Shooting with a truncated series for a Coulomb-plus-quadratic potential in three dimensions

(a) A particle in three dimensions has H = −∇² + V with V = r²/5 − 2/r (ħ²/2m = 1). E₀ is its lowest energy. Enclose E₀ with a few terms of a Taylor series.
(b) As in (a), with V = 2r² − 2/r.

Bounds are rounded outwards (lower ones down, upper ones up). Gaps and percentages come from the rounded numbers as printed.

(a) The ground state has no node, so work among radial states. Here ∇²ψ = ψ″ + 2ψ′/r, with weight r².

Solve (H − E)Pφ = 0 by a series P = Σcₙrⁿ with c₀ = 1, and cut it off, leaving (H − E)Pφ = Rφ. If P > 0 and R ≥ 0, Barta's inequality gives E₀ ≥ E. If R ≤ 0 up to a first zero of P, then Pφ cut off there is a trial state, and E₀ ≤ E.

With E = −1 and φ = e^(−r), n(n + 1)cₙ = (2n − 2)cₙ₋₁ + (1/5)cₙ₋₄. So c₁ = 0/2 = 0 and c₂ = 0/6 = 0. Stopping there,
  P = 1 > 0
  R = r²/5 ≥ 0
so E₀ ≥ −1.

With E = −2/3 and φ = e^(−r), n(n + 1)cₙ = (2n − 2)cₙ₋₁ − (1/3)cₙ₋₂ + (1/5)cₙ₋₄. So c₁ = 0/2 = 0, c₂ = (−1/3)/6 = −1/18, c₃ = (−2/9)/12 = −1/54 and c₄ = (−1/9 + 1/54 + 1/5)/20 = 29/5400. Stopping there,
  P = 29r⁴/5400 − r³/54 − r²/18 + 1 = (r − 4)²(29r²/5400 + 11r/450 + 73/1350) + 28r/675 + 91/675 > 0
  R = 29r⁶/27000 − r⁵/270 − 209r⁴/16200 + 199r³/4050 = (29/27000)r⁴(r − 4)² + (11/2250)r³(r − 19/6)² + 71r⁴/81000 + r³/9000 ≥ 0
so E₀ ≥ −2/3 > −0.667.

With E = −2/5 and φ = e^(−r), n(n + 1)cₙ = (2n − 2)cₙ₋₁ − (3/5)cₙ₋₂ + (1/5)cₙ₋₄. So c₁ = 0/2 = 0 and c₂ = (−3/5)/6 = −1/10. Stopping there,
  P(4) = 1 − 8/5 < 0
  −R = r⁴/50 − 13r²/50 + 2r/5 = r(r − 2)²(r/50 + 2/25) + (1/50)r(4 − r) ≥ 0 up to r = 4
so E₀ ≤ −2/5 = −0.4.

With E = −1/2 and φ = e^(−3r/2), n(n + 1)cₙ = (3n − 2)cₙ₋₁ − (7/4)cₙ₋₂ + (1/5)cₙ₋₄. So c₁ = 1/2, c₂ = (2 − 7/4)/6 = 1/24, c₃ = (7/24 − 7/8)/12 = −7/144 and c₄ = (−35/72 − 7/96 + 1/5)/20 = −517/28800. Stopping there,
  P(4) = 1 + 2 + 2/3 − 28/9 − 1034/225 < 0
  −R = 517r⁶/144000 + 7r⁵/720 − 4579r⁴/115200 + 1391r³/28800 = (517/144000)r⁴(r − 1)² + (1217/72000)r³(r − 3/2)² + 283r⁴/38400 + 2957r³/288000 ≥ 0 up to r = 4
so E₀ ≤ −1/2 = −0.5.

So −0.667 ≤ E₀ ≤ −0.500, a gap of 11% of the kinetic energy (1.57). Numerically (uncertified) E₀ ≈ −0.5922. On the same scale the lower bounds −1.000 and −0.667 miss it by 26% and 4.8%, and the upper bounds −0.400 and −0.500 by 12% and 5.9%.

(b) With E = 1/2 and φ = e^(−5r/2), n(n + 1)cₙ = (5n − 2)cₙ₋₁ − (27/4)cₙ₋₂ + 2cₙ₋₄. So c₁ = 3/2 and c₂ = (12 − 27/4)/6 = 7/8. Stopping there,
  P = 7r²/8 + 3r/2 + 1 > 0
  R = 7r⁴/4 + 3r³ − 125r²/32 + 5r/4 = r(r − 1/2)²(7r/4 + 19/4) + 13r²/32 + r/16 ≥ 0
so E₀ ≥ 1/2 = 0.5.

With E = 3/4 and φ = e^(−r), n(n + 1)cₙ = (2n − 2)cₙ₋₁ − (7/4)cₙ₋₂ + 2cₙ₋₄. So c₁ = 0/2 = 0, c₂ = (−7/4)/6 = −7/24, c₃ = (−7/6)/12 = −7/72 and c₄ = (−7/12 + 49/96 + 2)/20 = 37/384. Stopping there,
  P = 37r⁴/384 − 7r³/72 − 7r²/24 + 1 = (r − 2)²(37r²/384 + r/4 + 1/4) + 11r³/288 + 7r²/96 > 0
  R = 37r⁶/192 − 7r⁵/36 − 385r⁴/512 + 271r³/288 = r³(r − 3/2)²(37r/192 + 53/144) + (1/64)r³(r − 8/3)² + r⁴/512 + r³/576 ≥ 0
so E₀ ≥ 3/4 = 0.75.

With E = 5/3 and φ = e^(−2r), n(n + 1)cₙ = (4n − 2)cₙ₋₁ − (17/3)cₙ₋₂ + 2cₙ₋₄. So c₁ = 2/2 = 1, c₂ = (6 − 17/3)/6 = 1/18 and c₃ = (5/9 − 17/3)/12 = −23/54. Stopping there,
  P(3) = 1 + 3 + 1/2 − 23/2 < 0
  −R = 23r⁵/27 − r⁴/9 − 715r³/162 + 77r²/18 = r²(r − 3/2)²(23r/27 + 13/9) + r²(r − 1)² + r³/324 + r²/36 ≥ 0 up to r = 3
so E₀ ≤ 5/3 < 1.67.

With E = 3/2 and φ = e^(−5r/2), n(n + 1)cₙ = (5n − 2)cₙ₋₁ − (31/4)cₙ₋₂ + 2cₙ₋₄. So c₁ = 3/2, c₂ = (12 − 31/4)/6 = 17/24, c₃ = (221/24 − 93/8)/12 = −29/144 and c₄ = (−29/8 − 527/96 + 2)/20 = −683/1920. Stopping there,
  P(3) = 1 + 9/2 + 51/8 − 87/16 − 18441/640 < 0
  −R = 683r⁶/960 + 29r⁵/72 − 32053r⁴/7680 + 20857r³/5760 = r³(r − 1)²(683r/960 + 1189/1440) + r³(r − 5/3)² + 2297r⁴/23040 + 101r³/5760 ≥ 0 up to r = 3
so E₀ ≤ 3/2 = 1.5.

So 0.75 ≤ E₀ ≤ 1.50, a gap of 23% of the kinetic energy (3.21). Numerically (uncertified) E₀ ≈ 1.188. On the same scale the lower bounds 0.50 and 0.75 miss it by 21% and 14%, and the upper bounds 1.67 and 1.50 by 15% and 9.7%.